C⁵⁺ beside a point charge of −1 at a separation of 0.15: a moment bootstrap for the energy, and which identities to add

An electron moves around two fixed point charges on the z axis: A, of charge 6, at z = −0.075, and B, of charge −1, at z = 0.075. Its distances are a from A and b from B. E is the ground-state energy. In atomic units, without the constant Coulomb energy between A and B,
  H = −∇²/2 + V, with V = 1/b − 6/a.
A large variational calculation gives E ≈ −13.6504 (computed), and the continuum starts at 0. The task is to prove a lower bound without a basis set.

The configurations are |a − b| ≤ 0.15 ≤ a + b. Let c = (a² + b² − 0.0225)/(2ab), the cosine of the angle between the directions to A and B. The lowest state is unique and has no nodes, so it is a function of a and b. With Δ = ∇²,
  |∇a|² = 1, |∇b|² = 1, ∇a·∇b = c, Δa = 2/a, Δb = 2/b.

Let ψ be the lowest state, ⟨X⟩ the mean of X with weight |ψ|², and g = ∇ ln ψ. For any function f, ⟨f(H − E)⟩ = 0, which after integrating by parts reads
  ⟨f|g|²/2 + f(V − E) − Δf/4⟩ = 0.
For any vector field Y, integrating by parts gives
  ⟨Y·g + div Y/2⟩ = 0,
where div(h∇v) = ∇h·∇v + hΔv. Here Y and ∇f must stay bounded near the charges, have no jumps, and grow at most like a power, so that no boundary term is left. The bootstrap keeps a few of these identities, forgets that they come from a wave function, and allows any probability distribution of the configuration and of g that satisfies them. The bound is the lowest energy of any allowed distribution. An identity that this distribution already satisfies can't improve it alone. One that it violates may not either, if other distributions tie with it. To prove a bound, add the identities with multipliers, so that f and Y become sums. Completing the square in g gives
  ⟨f(V − E) − Δf/4 + div Y/2 − |Y|²/(2f)⟩ ≤ 0, provided that f ≥ 0.
So if the function in these brackets is nowhere negative with E₀ in place of E, then (E − E₀)⟨f⟩ ≥ 0, and E ≥ E₀. “Proved” means that this was verified rigorously for all configurations by Bernstein subdivision. Proved bounds are rounded down, and the gaps and their percentages come from the bounds and E as printed. Limits are for ε → 0⁺, and a vanishing probability can still add to a mean that is large there. The distributions are rounded, so they meet even the kept identities only to within about 3% of their terms.

Each round scans a list of 28 simple identities for single additions, taking each f with its matching Y. It also looks for groups, by adding all the identities up to some degree and, if they gain, dropping the least useful in turn. It sets aside additions that gain too little, are numerically doubtful, or would bring more than 6 new identities or 17 in all. Of the rest it keeps the one with the largest estimate of ln(old gap/new gap)/(n + 1), even if another has a better bound. Here n is the number of identities added, and the gap is to the computed E. Any other additions shown are picked afterwards, and only if their bounds are worse and don't nearly tie. The tests on the distributions also come afterwards, and play no part in the choice.

Start with (1), (2) and (3):
  (1) f = 1: ⟨|g|²⟩/2 + ⟨1/b⟩ − 6⟨1/a⟩ − E = 0.
  (2) Y = ∇a: ⟨∇a·g⟩ + ⟨1/a⟩ = 0.
  (3) Y = ∇b: ⟨∇b·g⟩ + ⟨1/b⟩ = 0.
With f = 1 and Y = 6.06∇a − 0.5∇b, E ≥ −15.48 is proved, which leaves a gap of 1.8 to the computed E.
The allowed distribution with the lowest energy is about this one (computed), which no wave function has:
  probability 0.74 at a = 1/ε + 0.15, b = 1/ε (far away, on the axis, on the side of B), with g = −6.06∇a + 0.5∇b
  probability 0.26 at a = 0.044, b = 0.106 (between A and B, on the side of A), with g = −6.06∇a + 0.5∇b

Round 1. Some of the candidate identities, tested on this distribution with E = −15.48:
  (4) f = b: ⟨b|g|²⟩/2 − ⟨1/b⟩/2 + 1 − 6⟨b/a⟩ − E⟨b⟩ = 0.
    Here the left side tends to +∞.
Adding identities to those kept so far would give (computed):
  (4): E ≥ −14.15
Keep (4). With f = 1 + 0.17b and Y = 6.25∇a − 0.45∇b, E ≥ −14.16 is proved, which leaves a gap of 0.51.
The allowed distribution with the lowest energy is about this one (computed), which no wave function has:
  probability 0.9 at a = 0.256, b = 0.333 (on the side of A), with g = −5.92∇a + 0.43∇b
  probability 0.1 at a = 0.0485, b = 0.1015 (between A and B, on the side of A), with g = −6.14∇a + 0.44∇b

Round 2. Some of the candidate identities, tested on this distribution with E = −14.16:
  (5) Y = b∇b: ⟨b∇b·g⟩ + 3/2 = 0.
    Here the left side is −1.41 + 1.50 ≈ 0.09.
  (6) Y = a∇b: ⟨a∇b·g⟩ + ⟨a/b⟩ + ⟨c⟩/2 = 0.
    Here the left side is −1.10 + 0.74 + 0.36 ≈ 0.00.
  (7) f = a: ⟨a|g|²⟩/2 − ⟨1/a⟩/2 − 6 + ⟨a/b⟩ − E⟨a⟩ = 0.
    Here the left side is 3.63 − 2.79 − 6.00 + 0.74 + 3.33 ≈ −1.09.
  (8) Y = b∇a: ⟨b∇a·g⟩ + ⟨b/a⟩ + ⟨c⟩/2 = 0.
    Here the left side is −1.72 + 1.38 + 0.36 ≈ 0.02.
Adding identities to those kept so far would give (computed):
  (5), (6) and (7): E ≥ −13.91
  (6): no gain (meaning under about 1% of what is left to gain)
  (8): E ≥ −14.13
Keep (5), (6) and (7). Leaving one of them out would give, for example (computed):
  (5) and (6) alone: E ≥ −14.11
  (5) and (7) alone: E ≥ −14.01
With f = 1 − 0.17a + 0.27b and Y = 6.16∇a + (−0.51 − a + 0.8b)∇b, E ≥ −13.93 is proved, which leaves a gap of 0.28.
The allowed distribution with the lowest energy is left out, because once rounded it would make an addition that gains look useless.

Round 3. Some of the candidate identities:
  (9) f = b²: ⟨b²|g|²⟩/2 − 3/2 − 6⟨b²/a⟩ + ⟨b⟩ − E⟨b²⟩ = 0.
  (10) Y = a∇a: ⟨a∇a·g⟩ + 3/2 = 0.
  (11) f = ab: ⟨ab|g|²⟩/2 − ⟨a/b⟩/2 − ⟨b/a⟩/2 + ⟨a⟩ − 6⟨b⟩ − ⟨c⟩/2 − E⟨ab⟩ = 0.
  (12) Y = ab∇a: ⟨ab∇a·g⟩ + 3⟨b⟩/2 + ⟨ac⟩/2 = 0.
  (13) Y = ab∇b: ⟨ab∇b·g⟩ + 3⟨a⟩/2 + ⟨bc⟩/2 = 0.
  (14) f = b³: ⟨b³|g|²⟩/2 − 3⟨b⟩ − 6⟨b³/a⟩ + ⟨b²⟩ − E⟨b³⟩ = 0.
Adding identities to those kept so far would give (computed):
  (10): E ≥ −13.907
  (11), (12) and (13): E ≥ −13.901
  (9) and (14): E ≥ −13.754
Keep (9) and (14). Leaving one of them out would give, for example (computed):
  (9) alone: no gain
  (14) alone: no gain
With f = 1 − 0.15a + 0.564b − 0.83b² + 0.5b³ and Y = 6.331∇a + (−0.444 − a + 0.43b)∇b, E ≥ −13.758 is proved, which leaves a gap of 0.11.
The allowed distribution with the lowest energy is about this one (computed), which no wave function has:
  probability 0.607 at a = 0.233, b = 0.257 (on the side of A), with g = −5.95∇a + 0.53∇b
  probability 0.2 at a = 0.58, b = 0.64 (on the side of A), with g = −5.94∇a + 0.7∇b
  probability 0.14 at a = 0.11, b = 0.26 (on the axis, on the side of A), with g = −5.85∇a + 0.41∇b
  probability 0.053 at a = 0.087, b = 0.063 (between A and B, on the side of B), with g = −6.21∇a + 0.49∇b
  probability 0.68ε at a = ε, b = 0.15 + ε (at A), with g = −5.93∇a + 0.36∇b

Round 4. Some of the candidate identities, tested on this distribution with E = −13.758:
  (10) as above.
    Here the left side is −1.50 + 1.50 ≈ 0.00.
  (11) as above.
    Here the left side is 1.65 − 0.43 − 0.68 + 0.28 − 1.94 − 0.39 + 1.58 ≈ 0.07.
  (15) Y = a²∇b: ⟨a²∇b·g⟩ + ⟨a²/b⟩ + ⟨ac⟩ = 0.
    Here the left side is −0.492 + 0.246 + 0.239 ≈ −0.007.
  (16) f = a²: ⟨a²|g|²⟩/2 − 3/2 + ⟨a²/b⟩ − 6⟨a⟩ − E⟨a²⟩ = 0.
    Here the left side is 1.47 − 1.50 + 0.25 − 1.66 + 1.41 ≈ −0.03.
  (8) as above.
    Here the left side is −1.75 + 1.36 + 0.39 ≈ 0.00.
  (17) Y = b²∇a: ⟨b²∇a·g⟩ + ⟨b²/a⟩ + ⟨bc⟩ = 0.
    Here the left side is −0.705 + 0.417 + 0.285 ≈ −0.003.
  (13) as above.
    Here the left side is −0.555 + 0.416 + 0.143 ≈ 0.004.
Adding identities to those kept so far would give (computed):
  (10): no gain
  (11), (15) and (16): E ≥ −13.717
  (8): no gain
  (17): no gain
  (13): E ≥ −13.751
Keep (11), (15) and (16). Leaving one of them out would give, for example (computed):
  (11) and (15) alone: E ≥ −13.745
  (11) and (16) alone: E ≥ −13.723
With f = 1 − 0.058a + 0.516b − 0.45a² + 0.5ab − 1.16b² + 0.6b³ and Y = 6.329∇a + (−0.457 − 1.05a + 0.33b − 0.9a²)∇b, E ≥ −13.72 is proved, which leaves a gap of 0.070.
The allowed distribution with the lowest energy is about this one (computed), which no wave function has:
  probability 0.435 at a = 0.253, b = 0.222 (on the side of B), with g = −6.04∇a + 0.67∇b
  probability 0.27 at a = 0.132, b = 0.258 (on the side of A), with g = −5.93∇a + 0.49∇b
  probability 0.19 at a = 0.47, b = 0.62 (on the axis, on the side of A), with g = −6.11∇a + 0.91∇b
  probability 0.051 at a = 0.77, b = 0.62 (on the axis, on the side of B), with g = −6.7∇a + 1.7∇b
  probability 0.043 at a = 0.078, b = 0.072 (between A and B, on the side of B), with g = −6.16∇a + 0.51∇b
  probability 0.011 at a = 0.015, b = 0.135 (between A and B, on the side of A), with g = −6.03∇a + 0.41∇b

Round 5. Some of the candidate identities, tested on this distribution with E = −13.72:
  (18) Y = b²∇b: ⟨b²∇b·g⟩ + 2⟨b⟩ = 0.
    Here the left side is −0.653 + 0.640 ≈ −0.013.
  (19) f = a²b: ⟨a²b|g|²⟩/2 − ⟨a²/b⟩/2 − 3⟨b⟩/2 + ⟨a²⟩ − 6⟨ab⟩ − ⟨ac⟩ − E⟨a²b⟩ = 0.
    Here the left side is 0.699 − 0.132 − 0.480 + 0.105 − 0.682 − 0.246 + 0.716 ≈ −0.020.
  (8) as above.
    Here the left side is −1.71 + 1.34 + 0.39 ≈ 0.02.
  (20) f = ab²: ⟨ab²|g|²⟩/2 − 3⟨a⟩/2 − ⟨b²/a⟩/2 + ⟨ab⟩ − 6⟨b²⟩ − ⟨bc⟩ − E⟨ab²⟩ = 0.
    Here the left side is 0.771 − 0.417 − 0.209 + 0.114 − 0.795 − 0.286 + 0.785 ≈ −0.037.
  (17) as above.
    Here the left side is −0.697 + 0.418 + 0.286 ≈ 0.007.
  (10) as above.
    Here the left side is −1.48 + 1.50 ≈ 0.02.
Adding identities to those kept so far would give (computed):
  (18): E ≥ −13.713
  (8): E ≥ −13.715
  (19) and (20): E ≥ −13.703
  (17): E ≥ −13.716
  (10): E ≥ −13.715
Keep (19) and (20). Leaving one of them out would give, for example (computed):
  (19) alone: E ≥ −13.716
  (20) alone: E ≥ −13.711
With f = 1 − 0.049a + 0.3275b − 0.75a² + 0.9ab − 0.9b² + a²b − 1.4ab² + 0.9b³ and Y = 6.2211∇a + (−0.49 − 1.56a + 0.59b + 0.2a²)∇b, E ≥ −13.705 is proved, which leaves a gap of 0.055.
One more round was tried, but did not end in a better proved bound.

With 14 identities, the gap is 3.0% of the first one, and 0.40% of the binding energy.